Moment hierarchy for the spin-1/2 XXZ model in a field on the anisotropic honeycomb lattice, J = (1, 0.6), Δ = 0.5, h = 2

Spins 1/2 with Pauli matrices X, Y, Z sit on the infinite anisotropic honeycomb lattice. Its 2D cell has two sites (A1, A2), and A2(−1,0) is A2 shifted by (−1,0) cells. Each cell's three bonds form two symmetry classes:
class 1, J₁ = 1: A1–A2, A1–A2(−1,0) (making chains)
class 2, J₂ = 0.6: A1–A2(0,−1) (making dimers)
H = Σ J (XᵢXⱼ + YᵢYⱼ + Δ ZᵢZⱼ) − h Σ Zᵢ counts each bond once, with Δ = 0.5 and h = 2. Bound the ground-state energy per site, e.

Bounds and proved ranges are rounded outwards (lower ends down, upper ends up), and a tiny safety margin can shift even round values. Gaps and percentages come from the printed numbers.

Let t₁, t₂ be the means of ⟨XX + YY⟩ over each class, z₁, z₂ those of ⟨ZZ⟩ over each class and m that of ⟨Z⟩ over the sites. Then e = t₁ + 0.3 t₂ + 0.5 z₁ + 0.15 z₂ − 2m. Averaged over spin rotations about z, a bond has ⟨XX⟩ = ⟨YY⟩ = t/2. Let each bond take the field (10/13)|J| from each end. One bond splits into blocks with ZZ = −1 and 1, with levels −2.5, 1.5, −27/26, 53/26 in class 1; −1.5, 0.9, −81/130, 159/130 in class 2. Term by term, e ≥ −2.5 − (1/2) × 1.5 = −3.2500.

Any state bounds e from above. These repeat a unit along the given cell vectors, perhaps with commuting or disjoint gates on top, so that interval arithmetic can evaluate them on the infinite lattice.
optimized unit | repeated by | e ≤
two unentangled spins | (1,0) (0,1) | −1.8128
two spins with 3 commuting gates exp(−iθSᶻSᶻ), one a bond, in local axes | (1,0) (0,1) | −1.9952
one 16-site cluster | (3,−2) (1,2) | −1.9965
one 16-site cluster joined by four 4-site gates | (3,−2) (1,2) | −2.0402

The matrix ⟨P†Q⟩ over any list of operators is positive semidefinite in every state. A ground state averaged over symmetries keeps its energy, so entries can be equated under translations and 4 point operations, and many vanish or coincide by spin symmetries and time reversal. Optimizing over the remaining entries, or moments, is a semidefinite program, whose dual certificate is verified in interval arithmetic. The list is centred on A1, with 1 included, and reach is the sum of an operator's sites' distances from the centre, in bonds. For example, with A1, A2, A2(0,−1), A2(−1,0) as sites 0 to 3, the matrix's real part includes
P \ Q | X₀ | X₁ | X₂ | iZ₀Y₂ | iZ₀Y₃
X₀ | 1 | (1/2)t₁ | (1/2)t₂ | (1/2)t₂ | (1/2)t₁
X₁ | (1/2)t₁ | 1 | ⟨X₁X₂⟩ | 0 | 0
X₂ | (1/2)t₂ | ⟨X₁X₂⟩ | 1 | −z₂ | 0
iZ₀Y₂ | (1/2)t₂ | 0 | −z₂ | 1 | ⟨X₁X₂⟩
iZ₀Y₃ | (1/2)t₁ | 0 | 0 | ⟨X₁X₂⟩ | 1

rung | operators added (how many) | moments | e ≥ | relative gap to −2.0402 | uncertified t₁, t₂, z₁, z₂, m | seconds
1 | X, Y, Z to reach 1 (12); H's own bond strings to reach 1 (9) | 14 | −2.3669 | 16% | −1.21, −0.95, −0.28, −0.13, 0.36 | <0.1
2 | X, Y, Z to reach 3 (57); H's own bond strings to reach 5 (63) | 279 | −2.3667 | 16% | −1.21, −0.95, −0.28, −0.13, 0.36 | 0.2
3 | other Pauli strings on bonds to reach 3 (54) | 395 | −2.1510 | 5.4% | −1.07, −0.87, −0.16, −0.05, 0.37 | 0.3
4 | products of spins two steps apart to reach 2 (81) | 806 | −2.1137 | 3.6% | −1.07, −0.84, −0.17, −0.04, 0.35 | 0.7
5 | three-spin products to reach 2 (81) | 1103 | −2.1064 | 3.2% | −1.06, −0.83, −0.16, −0.04, 0.36 | 1
6 | X, Y, Z to reach 6 (192); H's own bond strings to reach 7 (108); other Pauli strings on bonds to reach 5 (126); products of spins two steps apart to reach 4 (243); three-spin products to reach 3 (243) | 6718 | −2.0779 | 1.8% | −1.03, −0.81, −0.14, −0.02, 0.36 | 74
Three-spin products live on connected triples.

Starting from rung 5's −2.1064, each group of operators is either dropped or extended by one shell, and the extensions' gains were used to choose rung 6:
operators | e ≥ if dropped | next reach (how many) | moments | e ≥ if extended
X, Y, Z | −2.1174 | 4 (93) | 1487 | −2.0965
H's own bond strings | −2.1080 | 7 (108) | 1667 | −2.1017
other Pauli strings on bonds | −2.1125 | 5 (126) | 1584 | −2.0979
products of spins two steps apart | −2.1170 | 4 (243) | 2409 | −2.0956
three-spin products | −2.1137 | 3 (243) | 1526 | −2.0996
Dropping X, Y, Z costs most, 0.011 or 17% of that rung's gap. Of the extensions that were run, that of products of spins two steps apart gains most, 0.0108 or 16% of that rung's gap.

Rung 6 raises the −3.2500 found by hand to −2.0779, with a separate certificate that isn't printed. So −2.0779 ≤ e ≤ −2.0402, which is 0.2274 to 0.2651 below the unentangled state's −1.8128. Diagonalizing 16 sites with periods (3,−1) (1,−3) gives an uncertified −2.0812, which the lower bound rules out for the infinite lattice. Minimizing and maximizing a mean under rung 5 and e ≤ −2.0402 bounds it too.
symmetry-averaged mean | rung 6, uncertified | best trial state | proved range
t₁ | −1.033 | −0.999 | −1.224 to −0.825
t₂ | −0.812 | −0.785 | −1.147 to −0.392
z₁ | −0.141 | −0.104 | not run
z₂ | −0.024 | 0.011 | not run
m | 0.364 | 0.378 | 0.193 to 0.527
XX on A1–A1(1,0) (2 steps) | 0.375 | not run | 0.229 to 0.493
XX on A1–A1(0,1) (2 steps) | 0.330 | not run | 0.142 to 0.456
XX on A1–A2(1,−1) (3 steps) | −0.315 | not run | −0.484 to −0.096
XX on A1–A2(−1,1) (3 steps) | −0.308 | not run | not run
XX on A1–A1(1,1) (4 steps) | 0.302 | not run | not run

At other values of h, rung 5 and a state with commuting gates, its repeating unit and angles chosen afresh for each row, give these bounds, beside some of the rung's uncertified means:
h | e ≥ | e ≤ | relative gap | m | XX on A1–A1(1,0)
0.5 | −1.7919 | −1.6567 | 8.2% | 0.07 | 0.39
1 | −1.8498 | −1.7209 | 7.5% | 0.16 | 0.39
1.5 | −1.9532 | −1.8318 | 6.6% | 0.26 | 0.40
2.5 | −2.3115 | −2.2187 | 4.2% | 0.46 | 0.37
3 | −2.5763 | −2.5113 | 2.6% | 0.60 | 0.33
4 | −3.3501 | −3.3499 | 0.0060% | 1.00 | 0.00